A Delsarte–Yudin test of the axes through a regular simplex with 6 vertices as a ground state of −ln r on ℝP⁴

N = 6 undirected axes in ℝ⁵ act as classical particles. Two at an angle θ have the distance r = sin θ. The energy E sums −ln r over all 15 pairs, and E₀ is its minimum. The candidate is the axes through the vectors in ℝ⁶ with 1 entry 5 and 5 entries −1, normalized, in the hyperplane of zero sum.

Bounds are rounded outwards (lower ones down, upper ones up).

Each has squared length 30. Moving j of the positive entries, in C(1, j) C(5, j) ways, lowers the dot product by 36j, so the inner product of the unit vectors is 1 − (6/5)j. For axes these inner products are squared.

With t = cos²θ, a pair has f(t) = −½ ln(1 − t). The zonal polynomials of ℝP⁴ are P₁ = (5t − 1)/4, P₂ = (21t² − 14t + 1)/8, P₃ = (429t³ − 495t² + 135t − 5)/64, … Decimals are calculated from unrounded values, and then rounded.
t | partners n | f | P₁ | P₂ | P₃
1/25 | 5 | 0.020411 | −1/5 | 37/625 | −89/15625
So E/N = ½ Σ n f = 0.0510275. The candidate's structure factors S_k = 1 + Σ n P_k are S₁ = 0, S₂ = 162/125, S₃ = 3036/3125, so it's a 1-design. Any configuration's S_k are sums of squares, and for h = Σ c_k P_k,
2E/N = 6c₀ − h(1) + Σ n (f − h) + Σ_(k≥1) c_k S_k.
A bound needs h ≤ f and c₁, c₂, … ≥ 0.

Equality needs h to touch f at the candidate's value of t, tangentially. That takes degree 1, which the design's strength covers. At t = 1/25, f = 0.020411 and f′ = 0.5208333, so the tangent is h = 0.1037443 + 0.4166667 P₁. The slack f − h = (t − 1/25)² f⁽²⁾(ξ)/2 is nonnegative, like every derivative of f.

Hence E₀/N ≥ (6c₀ − h(1))/2 ≈ (6 × 0.1037443 − 0.520411)/2. Both slack sums vanish exactly on the candidate, so it is a ground state, and 0.051027 ≤ E₀/N ≤ 0.051028. Newton's products have no negative coefficient on P₁, P₂, …, so the proof works for every f with nonnegative derivatives: the candidate is universally optimal in Cohn and Kumar's sense.